Weighted cluster bounds for the Kondo lattice model on the hexagonal close-packed lattice at n = 1

Spin-½ electrons move on an infinite three-dimensional lattice with sites A and B in each cell. Each site i also has a localized spin ½, labelled i′. Each cell's bonds, with the far end's cell offset in brackets, are of two types:
  α: A–B, B–A(1,0,0), B–A(0,1,0), B–A(0,0,1), B–A(1,0,1), B–A(0,1,1)
  β: A–A(1,0,0), B–B(1,0,0), A–A(0,1,0), B–B(0,1,0), A–A(1,−1,0), B–B(1,−1,0)
Each site has twelve bonds.

  H = −Σ_bonds t T_ij + Σ_sites J_K S_i·S_i′,

with T_ij = Σ_σ (c†_iσ c_jσ + h.c.), n_i = n_i↑ + n_i↓ and S_i the spin at i. Here t = 1 and J_K = 0.5. There is n = 1 electron per site, and e is the ground-state energy per site. How well do clusters of 2 to 6 sites, and stars, bound e from below?

Bounds are rounded outwards (lower ones down, upper ones up), and levels are rounded down unless marked “about”. Unless stated otherwise, gaps and percentages come from the printed numbers.

Single bonds. Sharing each site's terms equally among its bonds writes H as a sum of two-site operators h.
  α, 6 per cell: h = −T_12 + (1/24)(S_1·S_1′ + S_2·S_2′). With N = 0 to 4 electrons the lowest levels are 0, −1/96 − (1/48)√2353 ≥ −1.0210, −2.0004, −1/96 − (1/48)√2353 ≥ −1.0210 and 0.
  β, 6 per cell: the same h as α.
The minima add, so e ≥ [6 × (−2.0004) + 6 × (−2.0004)]/2 = −12.0024.

Stars. Give each site its own terms and half of each of its bonds. Its neighbours then enter through a single orbital 2, with hopping ½√(Σt²).
  Σt² = 12 × 1², so h = −√3 T_12 + 0.5 S_1·S_1′, with lowest levels 0, −0.1875 − 0.0625√777 ≥ −1.9297, −3.4714, −0.1875 − 0.0625√777 ≥ −1.9297 and 0 for N = 0 to 4.
So e ≥ 2 × (−3.4714)/2 = −3.4714.

Upper bounds come from trial states. Uncorrelated sites, filled at random so as to minimize just the on-site terms, have energy −0.375. A Fermi sea among frozen local spins (a net spin of 0.05 per site) gives e ≤ −2.6138. Separate rods holding 1/3 of the bonds, in matrix-product states of bond dimension 50, give e ≤ −1.5938. A gap is the distance from a lower bound to −2.6138, relative to the energy −0.375 + 2.6138 = 2.2388 gained over the uncorrelated sites.

Anderson's clusters. Averaging a ground state over the lattice's symmetries keeps its energy and gives equivalent terms equal means. All sites are equivalent. So if a cluster operator h has the same total coefficient, for each type of term, as one cell of H − μ Σ n_i, then 2e − 2μ = ⟨h⟩, which is at least the lowest level λ of h over all sectors of particle number and Sᶻ. Each bound has its own best μ, and a cluster's means refer to a mixture of the lowest states of h with the right density. The table gives the lower bound on e when each total is shared equally, and when the shares are optimized. Sites are named by position, so B100 is site B of cell (1,0,0).
row | sites | shape | bonds | largest sector | equal weights | optimized | gap | seconds
(a) | A000 B000 A010 | triangle | 2α 1β | 56 | −7.1992 | −6.7957 | 187% | 0.1
(b) | A000 B000 A010 A100 | complete graph | 3α 3β | 346 | −4.1903 | −4.1903 | 70% | 0.2
(c) | B000 A001 B001 A011 A101 | seven triangles | 6α 3β | 2252 | −4.6276 | −3.9642 | 60% | 2
(d) | B000 A010 B010 A100 B100 A110 | eight triangles | 6α 6β | 15184 | −4.0892 | −4.0892 | 66% | 31
(e) | A011 B100 A101 B101 A111 A201 | eight triangles | 6α 5β | 15184 | −4.7308 | −3.9074 | 58% | 100
With equal weights (c) and (e) each lose to some smaller cluster. Optimized, (c) with 5 sites beats every equal-weight row. At equal size, optimized (e) beats (d) despite having fewer bonds. No row reaches the star bound.

Number the sites as listed, from 1. Row (a) has bonds α 12 23, β 13. Its optimized weights, at μ = 6.36, round to
  h = −6(T_12 + T_23)/2 − 6 T_13 + (S_1·S_1′ + S_3·S_3′)/2 − 11.21(n_1 + n_3)/2 − 1.51 n_2.
With 0, 1, 2, … electrons the lowest levels are about 0.00, −13.38, −26.309, −26.312, −26.314, −26.10, −25.44. The proved minimum gives e ≥ [−26.3141 + 6.36 × 2]/2 ≥ −6.7971. A separate certificate, not shown, has less rounded coefficients, and its own minimum over all particle numbers gives −6.7957.

Row (c) has bonds α 12 14 15 23 34 35, β 24 25 45. In its certificate, at μ = 3.1, h is the sum over rows of the coefficient times the average of the operators.
operators | equal share | mean at equal shares (uncertified) | optimized coefficient, rounded
S_i·S_i′, total 1:
  S_1·S_1′, S_3·S_3′ | 2/5 | −0.23 | 0.85
  S_2·S_2′, S_4·S_4′, S_5·S_5′ | 3/5 | −0.02 | 0.15
n_i, total −6.2:
  n_1, n_3 | 2/5 | 1.59 | −0.27
  n_2, n_4, n_5 | 3/5 | 0.61 | −5.93
The terms that leave no choice add −6(T_12 + T_14 + T_15 + T_23 + T_34 + T_35)/6 − 6(T_24 + T_25 + T_45)/3.
The levels are about 0.00, −6.90, −13.74, −14.111, −14.125, −14.128, −14.122, −14.079, −14.02, −13.37, −12.40. The proved minimum gives e ≥ [−14.1284 + 3.1 × 2]/2 = −3.9642. Equal weights let ⟨n_1⟩ exceed ⟨n_2⟩ by 0.98, and the optimum brings both to about 1.00.

Reweighting (c) gains 0.6634, or 33% of its gap at equal weights. By the unrounded bounds of separate runs, reweighting only n_i gives 98% of that gain and only S_i·S_i′ gives 4%.

The gap 1.3504 of (c) splits among the terms of H by the difference of their uncertified means:
term | coefficient per site | mean in the bound | in the best trial state | part of the gap
T_ij on α bonds | −3 | 0.486 | 0.435 | 0.153
T_ij on β bonds | −3 | 0.785 | 0.435 | 1.050
S_i·S_i′ | 0.5 | −0.302 | −0.009 | 0.147

Result: −3.4714 ≤ e ≤ −2.6138, a gap of 38%. The lower bound comes from the stars, as worked above.